A ferromagnet with one antiferromagnetic bond on a graph of six sites and ten bonds

For spins ½, Dᵢⱼ = 1/4 − Sᵢ·Sⱼ projects a pair on its singlet. Up to which K is the polarized state, of energy 0, a ground state?
  (a) H = D₁₂ + 2D₁₃ + 2D₂₃ + 2D₂₄ + 2D₂₅ + 2D₃₄ + 2D₃₅ + 2D₃₆ + 2D₅₆ − K·D₄₆
  (b) H = D₁₂ + D₁₃ + D₂₃ + D₂₄ + D₃₄ + D₃₅ + D₃₆ + D₄₆ + D₅₆ − K·D₂₅
  (c) H = 3D₁₃ + 3D₂₃ + D₂₄ + D₂₅ + D₃₄ + D₃₅ + D₃₆ + D₄₆ + D₅₆ − K·D₁₂
  (d) H = 4D₁₂ + 4D₁₃ + 4D₂₃ + 4D₂₅ + D₃₄ + D₃₅ + 2D₃₆ + D₄₆ + D₅₆ − K·D₂₄

Bounds are rounded outwards (lower ones down, upper ones up).

(a) By the octopus inequality of Caputo, Liggett and Richthammer, a star of positive couplings obeys Σᵢ JᵢDₖᵢ ≥ Σ JᵢJⱼDᵢⱼ/ΣJ, summed over the pairs of its ends, just as a star of conductances equals a mesh. Remove sites 1, 2, 3 and 5 in turn:
  D₁₂ + 2D₁₃ ≥ (2/3)D₂₃, making (8/3)D₂₃
  (8/3)D₂₃ + 2D₂₄ + 2D₂₅ ≥ (4/5)D₃₄ + (4/5)D₃₅ + (3/5)D₄₅, making (14/5)D₃₄ and (14/5)D₃₅
  (14/5)D₃₄ + (14/5)D₃₅ + 2D₃₆ ≥ (98/95)D₄₅ + (14/19)D₄₆ + (14/19)D₅₆, making (31/19)D₄₅ and (52/19)D₅₆
  (31/19)D₄₅ + (52/19)D₅₆ ≥ (1612/1577)D₄₆, making (146/83)D₄₆
So H ≥ (146/83 − K)D₄₆, whatever the number of flipped spins.

One flipped spin with amplitudes cᵢ has 2⟨ψ|Dᵢⱼ|ψ⟩ = (cᵢ − cⱼ)². Take the network's voltages, in reverse order: c₄ = 83, c₆ = 0,
  c₅ = (52c₆ + 31c₄)/83 = 31
  c₃ = (7c₄ + 7c₅ + 5c₆)/19 = 42
  c₂ = (4c₃ + 3c₄ + 3c₅)/10 = 51
  c₁ = (c₂ + 2c₃)/3 = 45
Then 2⟨ψ|H|ψ⟩ = 6² + 2·3² + 2·9² + 2·32² + 2·20² + 2·41² + 2·11² + 2·42² + 2·31² − 83²K = 12118 − 6889K. The threshold is exactly K = 146/83 ≈ 1.7590.

Subtracting the mean of c leaves this unchanged, and makes the squared norm 14240 − 252²/6 = 3656. At K = 2, then, the ground-state energy is at least 146/83 − 2 = −20/83 ≥ −0.2410 and at most (12118 − 13778)/(2·3656) = −415/1828 ≤ −0.2270. Numerically (uncertified) it is −0.228.

(b) Remove sites 1, 4, 3 and 6 in turn:
  D₁₂ + D₁₃ ≥ (1/2)D₂₃, making (3/2)D₂₃
  D₂₄ + D₃₄ + D₄₆ ≥ (1/3)D₂₃ + (1/3)D₂₆ + (1/3)D₃₆, making (11/6)D₂₃ and (4/3)D₃₆
  (11/6)D₂₃ + D₃₅ + (4/3)D₃₆ ≥ (11/25)D₂₅ + (44/75)D₂₆ + (8/25)D₅₆, making (23/25)D₂₆ and (33/25)D₅₆
  (23/25)D₂₆ + (33/25)D₅₆ ≥ (759/1400)D₂₅, making (55/56)D₂₅
So H ≥ (55/56 − K)D₂₅.

The voltages are c₂ = 56, c₅ = 0,
  c₆ = (33c₅ + 23c₂)/56 = 23
  c₃ = (11c₂ + 6c₅ + 8c₆)/25 = 32
  c₄ = (c₂ + c₃ + c₆)/3 = 37
  c₁ = (c₂ + c₃)/2 = 44
Then 2⟨ψ|H|ψ⟩ = 12² + 12² + 24² + 19² + 5² + 32² + 9² + 14² + 23² − 56²K = 3080 − 3136K. The threshold is exactly K = 55/56 ≈ 0.9821.

The squared norm becomes 7994 − 192²/6 = 1850. At K = 1, then, the ground-state energy is at least 55/56 − 1 = −1/56 ≥ −0.0179 and at most (3080 − 3136)/(2·1850) = −14/925 ≤ −0.0151. Numerically it is −0.0152.

(c) Remove sites 4, 5, 6 and 3 in turn:
  D₂₄ + D₃₄ + D₄₆ ≥ (1/3)D₂₃ + (1/3)D₂₆ + (1/3)D₃₆, making (10/3)D₂₃ and (4/3)D₃₆
  D₂₅ + D₃₅ + D₅₆ ≥ (1/3)D₂₃ + (1/3)D₂₆ + (1/3)D₃₆, making (11/3)D₂₃, (2/3)D₂₆ and (5/3)D₃₆
  (2/3)D₂₆ + (5/3)D₃₆ ≥ (10/21)D₂₃, making (29/7)D₂₃
  3D₁₃ + (29/7)D₂₃ ≥ (87/50)D₁₂
So H ≥ (87/50 − K)D₁₂.

The voltages are c₁ = 50, c₂ = 0,
  c₃ = (21c₁ + 29c₂)/50 = 21
  c₆ = (5c₃ + 2c₂)/7 = 15
  c₅ = (c₂ + c₃ + c₆)/3 = 12
  c₄ = (c₂ + c₃ + c₆)/3 = 12
Then 2⟨ψ|H|ψ⟩ = 3·29² + 3·21² + 12² + 12² + 9² + 9² + 6² + 3² + 3² − 50²K = 4350 − 2500K. The threshold is exactly K = 87/50 = 1.74.

The squared norm becomes 3454 − 110²/6 = 4312/3. At K = 2, then, the ground-state energy is at least 87/50 − 2 = −0.26 and at most (4350 − 5000)/(2·(4312/3)) = −975/4312 ≤ −0.2261. Numerically it is −0.230.

(d) Remove sites 1, 5, 3 and 6 in turn:
  4D₁₂ + 4D₁₃ ≥ 2D₂₃, making 6D₂₃
  4D₂₅ + D₃₅ + D₅₆ ≥ (2/3)D₂₃ + (2/3)D₂₆ + (1/6)D₃₆, making (20/3)D₂₃ and (13/6)D₃₆
  (20/3)D₂₃ + D₃₄ + (13/6)D₃₆ ≥ (40/59)D₂₄ + (260/177)D₂₆ + (13/59)D₄₆, making (126/59)D₂₆ and (72/59)D₄₆
  (126/59)D₂₆ + (72/59)D₄₆ ≥ (504/649)D₂₄, making (16/11)D₂₄
So H ≥ (16/11 − K)D₂₄.

The voltages are c₂ = 11, c₄ = 0,
  c₆ = (4c₄ + 7c₂)/11 = 7
  c₃ = (40c₂ + 6c₄ + 13c₆)/59 = 9
  c₅ = (4c₂ + c₃ + c₆)/6 = 10
  c₁ = (c₂ + c₃)/2 = 10
Then 2⟨ψ|H|ψ⟩ = 4·1² + 4·1² + 4·2² + 4·1² + 9² + 1² + 2·2² + 7² + 3² − 11²K = 176 − 121K. The threshold is exactly K = 16/11 ≈ 1.4545.

The squared norm becomes 451 − 47²/6 = 497/6. At K = 2, then, the ground-state energy is at least 16/11 − 2 = −6/11 ≥ −0.5455 and at most (176 − 242)/(2·(497/6)) = −198/497 ≤ −0.3983. Numerically it is −0.406.